Ground-state bootstrap of a triangle of quartic oscillators with a tail

On the whole of ℝ⁴, with ħ = 1, H = ½(p_x² + p_y² + p_z² + p_w²) + V and
  V = 0.25(x⁴ + y⁴ + z⁴ + w⁴) + 3[(x² − y²)² + (x² − z²)² + (y² − z²)² + (z² − w²)²].
Bound the ground energy E₀ on both sides.

Bounds, including derived ones, are rounded outwards (lower ones down, upper ones up). Widths, growth factors and percentages come from the printed numbers, and keep two significant digits.

Expanded, V = 6.25x⁴ − 6x²y² − 6x²z² + 6.25y⁴ − 6y²z² + 9.25z⁴ − 6z²w² + 3.25w⁴. The ground state is invariant under w → −w, z → −z, y → −y, x → −x and (x, y) → (y, x). The partial derivatives of V are
  V_x = 25x³ − 12xy² − 12xz²
  V_y = −12x²y + 25y³ − 12yz²
  V_z = −12x²z − 12y²z + 37z³ − 12zw²
  V_w = −12z²w + 13w³
Stationarity, ⟨[H, O]⟩ = 0, gives
  O = xp_x: ⟨p_x²⟩ = 25⟨x⁴⟩ − 12⟨x²y²⟩ − 12⟨x²z²⟩
  O = zp_z: ⟨p_z²⟩ = −12⟨x²z²⟩ − 12⟨y²z²⟩ + 37⟨z⁴⟩ − 12⟨z²w²⟩
  O = wp_w: ⟨p_w²⟩ = −12⟨z²w²⟩ + 13⟨w⁴⟩
So E₀ = ⟨ε⟩, with ε = 18.75x⁴ − 18x²y² − 18x²z² + 18.75y⁴ − 18y²z² + 27.75z⁴ − 18z²w² + 9.75w⁴.

Every state has ⟨O†O⟩ ≥ 0, and the ground state also has ⟨O†[H, O]⟩ ≥ 0, as O cannot lower its energy. For O = ∂_x + W, with a polynomial W, these are ⟨P⟩ ≥ 0 and ⟨N⟩ ≥ 0, where
  P = xV_x + W² − W_x, N = ½V_xx − 2WV_x + 0.5|∇W|², and likewise in the other variables.

From below:
  O = ∂_x + 0.8x: P₁ = 25x⁴ − 12x²y² − 12x²z² + 0.64x² − 0.8
  O = ∂_y + 0.8y: P₂ = −12x²y² + 25y⁴ − 12y²z² + 0.64y² − 0.8
  O = ∂_z + 0.8z: P₃ = −12x²z² − 12y²z² + 37z⁴ − 12z²w² + 0.64z² − 0.8
  O = ∂_w + 0.8w: P₄ = −12z²w² + 13w⁴ + 0.64w² − 0.8
  ε − 0.5P₁ − 0.5P₂ − 0.5P₃ − 0.5P₄ = 6.25x⁴ − 6x²y² − 6x²z² + 6.25y⁴ − 6y²z² + 9.25z⁴ − 6z²w² + 3.25w⁴ − 0.32x² − 0.32y² − 0.32z² − 0.32w² + 1.6
This equals 1.1 + vᵀGv, where the positive pivots of G's Gaussian elimination show that it is a sum of squares:
  v = (w², z², y², x², 1), G = [3.25, −3, 0, 0, −0.16; −3, 9.25, −3, −3, −0.16; 0, −3, 6.25, −3, −0.16; 0, −3, −3, 6.25, −0.16; −0.16, −0.16, −0.16, −0.16, 0.5], pivots ≈ 3.3, 6.5, 4.9, 0.90, 0.090
Hence E₀ ≥ 1.1.

From above:
  O = ∂_x + 11x: N₅ = −550x⁴ + 264x²y² + 264x²z² + 37.5x² − 6y² − 6z² + 60.5
  O = ∂_y + 11y: N₆ = 264x²y² − 550y⁴ + 264y²z² − 6x² + 37.5y² − 6z² + 60.5
  O = ∂_z + 13z: N₇ = 312x²z² + 312y²z² − 962z⁴ + 312z²w² − 6x² − 6y² + 55.5z² − 6w² + 84.5
  O = ∂_w + 7.8w: N₈ = 187.2z²w² − 202.8w⁴ − 6z² + 19.5w² + 30.42
  −ε − 0.05N₅ − 0.05N₆ − 0.04N₇ − 0.07N₈ = 8.75x⁴ − 8.4x²y² − 7.68x²z² + 8.75y⁴ − 7.68y²z² + 10.73z⁴ − 7.584z²w² + 4.446w⁴ − 1.335x² − 1.335y² − 1.2z² − 1.125w² − 11.5594
This equals −17 + vᵀGv:
  v = (w², z², y², x², 1), G = [4.446, −3.792, 0, 0, −0.5625; −3.792, 10.73, −3.84, −3.84, −0.6; 0, −3.84, 8.75, −4.2, −0.6675; 0, −3.84, −4.2, 8.75, −0.6675; −0.5625, −0.6, −0.6675, −0.6675, 5.4406], pivots ≈ 4.4, 7.5, 6.8, 1.2, 0.37
Hence E₀ ≤ 17.

Give weight 1 to x, y, z and w and weight 2 to each momentum. Both conditions, for all O up to a total weight, and stationarity, for products of two such O, form a semidefinite program in the moments. Its least and greatest ⟨H⟩ bound E₀, and its duals are checked exactly. The width between the bounds is relative to the zero-point energy, E₀ − min V ≈ 4.15.

constraints | free moments | lower | upper | width | seconds
⟨V⟩ with position moments only | 10 | 0 | none | — | 0.06
weight 2, without ⟨O†[H, O]⟩ ≥ 0 | 10 | 1.19 | none | — | 0.1
weight 2 (19 operators) | 10 | 1.19 | 16.05 | 3.6 | 0.2
weight 3 (55 operators) | 27 | 4.090 | 5.31 | 0.29 | 0.6
weight 4 (140 operators) | 60 | 4.1492 | 4.179 | 0.0072 | 2
weight 5 (316 operators) | 127 | 4.151108 | 4.15158 | 1.1×10⁻⁴ | 9
weight 6 (660 operators) | 245 | 4.1511568 | 4.1511618 | 1.2×10⁻⁶ | 97

Trial states give E₀ ≤ 4.189 (Hartree product) and E₀ ≤ 4.1511596 (15 oscillator states a variable). The bootstrap's upper bound passes the first at weight 4.

With constraints left out at weight 4, each bound's distance from the opposite end of the best interval, [4.1511568, 4.1511596], grows by the factor in brackets:

restriction | lower | upper
no O above weight 2 mixes three variables | 4.1491 (×1.1) | 4.186 (×1.3)
⟨O†O⟩ only without momenta | 1.94 (×1100) | 6.31 (×78)
no O of weight 4 acts on x or y | 4.108 (×22) | 4.67 (×19)
no O of weight 4 acts on z | 4.126 (×13) | 4.54 (×14)
no O of weight 4 acts on w | 4.136 (×7.7) | 4.33 (×6.4)

The same constraints bound other means. The further columns are uncertified.

mean of | certified at weight 4 | a loose optimum at weight 2, without ⟨O†[H, O]⟩ ≥ 0 | Hartree product state
x² | [0.1863, 0.1901] | 0.63 | 0.18
z² | [0.1728, 0.1779] | 0.63 | 0.17
w² | [0.2208, 0.2243] | 0.63 | 0.22
x²y² | [0.0382, 0.0410] | 0.40 | 0.034
z²w² | [0.0422, 0.0452] | 0.40 | 0.037
y²w² | [0.0414, 0.0442] | 0.40 | 0.040
x⁴ | [0.0917, 0.0943] | 0.40 | 0.088
p_x² | [1.407, 1.421] | 0.40 | 1.42

O = w + 0.02x²w + 0.02y²w + 0.12z²w − 0.14w³ has zero mean, ⟨O[H, O]⟩ ≤ 0.4465 and ⟨O²⟩ ≥ 0.1994, so E₁ − E₀ ≤ 2.240 (diagonalization gives 2.207). The variance of x is at least 0.186, so the dipole sum rule makes its polarizability at least 4 × 0.186² ≥ 0.138. A Gaussian with variances 0.17, 0.17, 0.15 and 0.2 gives E₀ ≤ 4.368, above the best upper bound by 5.2% of the zero-point energy.